Sum-rule bounds on the polarizability of SiBr⁺

SiBr⁺ has a bond of 2.12 Å, with z pointing from Si to Br. Ĥ is the Coulomb Hamiltonian of 8 electrons (40 more are frozen) in 8 orbitals: 11σ² 5π⁴ 12σ² of Hartree–Fock (RHF) in aug-cc-pVDZ, and the 4 virtual combinations spanning their coupled response to an electric field along z. Its rounded integrals define a finite-basis problem, not the continuum one. Energies are in Eh, with totals counted from E(RHF) = −2861.051 Eh. The Fock levels are 11σ −0.875 (56% on Si), 5π −0.683 (91% on Br), 12σ −0.665 (64% on Si), v₁ −0.174, v₂ −0.083 and v₃ 0.189. Percentages are uncertified weights of orbitals on atoms and, below, of vectors in excitations i → a of the RHF determinant (only the largest are listed).

ψ is the lowest of 492 ¹A₁ states (in C₂v). An excited state n, at ω above it, has strength s = |⟨n|Z|ψ⟩|², where Z sums the electrons' coordinates. Bound α_zz = 2Σs/ω in atomic units, from the sums m_k = Σsωᵏ, which are expectation values in ψ, and a sharp floor under ω. Bounds are rounded outwards. Widths are taken from the printed bounds; other table entries, intermediate steps and diagnostics use unrounded values.

Z takes ψ into 491 excited ¹A₁ states, as 51% 12σ → v₂ and 38% 5π → v₁. The lowest (95% 5π → v₁) has ω ≥ Δ = 0.258. Both ψ and Δ come from an untimed diagonalization, and are then verified. The sums are m₀ = 10.6925, m₁ = 4.41746, m₂ = 1.91303 and m₃ = 0.904206. Putting every ω at Δ gives Unsöld's α_zz ≤ 2m₀/Δ = 21.385/0.258 ≈ 82.9. The mean is a₁ = m₁/m₀ = 0.41314, so by convexity α_zz ≥ 21.385/0.41314 ≈ 51.7. With the variance b₁² = m₂/m₀ − a₁² ≈ 0.00823, the worst case is a 2×2 matrix with elements a₁, b₁ and a* that has one level at Δ. That needs a* = 0.258 + 0.00823/(0.41314 − 0.258) ≈ 0.311, so α_zz ≤ 21.385/(0.41314 − 0.00823/0.3111) ≈ 55.4. From m₃ the true element is a₂ ≈ 0.8805, and 21.385/(0.41314 − 0.00823/0.8805) ≈ 52.96 is a lower bound again. In general the sums through m_2k fix k Lanczos steps, and α_zz = 2m₀/(a₁ − b₁²/(a₂ − b₂²/…)). As the derivatives of 1/ω alternate in sign, this is too low when cut off after a_k (Gauss), and too high when closed by the a* that puts a pole at Δ (Radau):
k | a_k | b_k | a* | α_zz ≥ | ≤ | width/middle
1 | 0.4131 | 0.09073 | 0.3111 | 51.7 | 55.4 | 6.9%
2 | 0.8805 | 0.4320 | 0.5858 | 52.96 | 53.67 | 1.3%
3 | 1.514 | 0.4819 | 0.5080 | 53.16 | 53.28 | 0.23%
4 | 1.639 | 0.7537 | 0.7604 | 53.185 | 53.212 | 0.051%
5 | 1.563 | 0.7345 | 0.9300 | 53.1938 | 53.2018 | 0.015%

The 5 steps take 2 ms. At k = 2, Gauss puts the rounded strengths 10.33 at 0.396 and 0.36 at 0.898, and Radau 1.19 at 0.258, 9.41 at 0.425 and 0.09 at 1.197. The uncertified spectrum's main lines are 0.242 at 0.311 (68% 5π → v₁), 9.26 at 0.388 (71% 12σ → v₂) and 0.503 at 0.617 (67% 12σ → v₃). Radau's pole at Δ gives 17% of its bound, but that level is dark. The upper side has 66% of the unrounded slack. The oscillator strengths sum to 2m₁ = 8.83, against 8 active electrons, and Kirkwood's continuum formula 4m₀²/8 = 57.16 is no lower bound here: it exceeds the upper one.

For comparison, coupled Hartree–Fock with all electrons and all of aug-cc-pVDZ gives α_zz = 51.4 (uncertified). At a frequency ν < 0.258, 2/ω becomes 1/(ω − ν) + 1/(ω + ν). At k = 5, the ν² coefficient of α_zz lies in [343.9, 345.2], and α_zz(ν) in:
ν | k = 1 | k = 2 | k = 5
0.077 | [53.6, 58.4] | [55.0, 56.1] | [55.317, 55.335]
0.15 | [59.6, 70.1] | [61.7, 64.7] | [62.300, 62.385]
0.23 | [75.0, 148.1] | [79.5, 107.7] | [81.3, 83.0]

Changing Si–Br from 2.12 Å, with new orbitals:
Si–Br | Δ | m₀ | a₁ | b₁ | α_zz at k = 1 | at k = 5
1.80 Å | 0.320 | 9.326 | 0.4646 | 0.101 | [40.1, 42.6] | [41.4106, 41.4129]
2.50 Å | 0.224 | 12.12 | 0.3552 | 0.0963 | [68.2, 74.9] | [70.3729, 70.3788]

So α_zz rises at each step from 1.80 Å to 2.50 Å.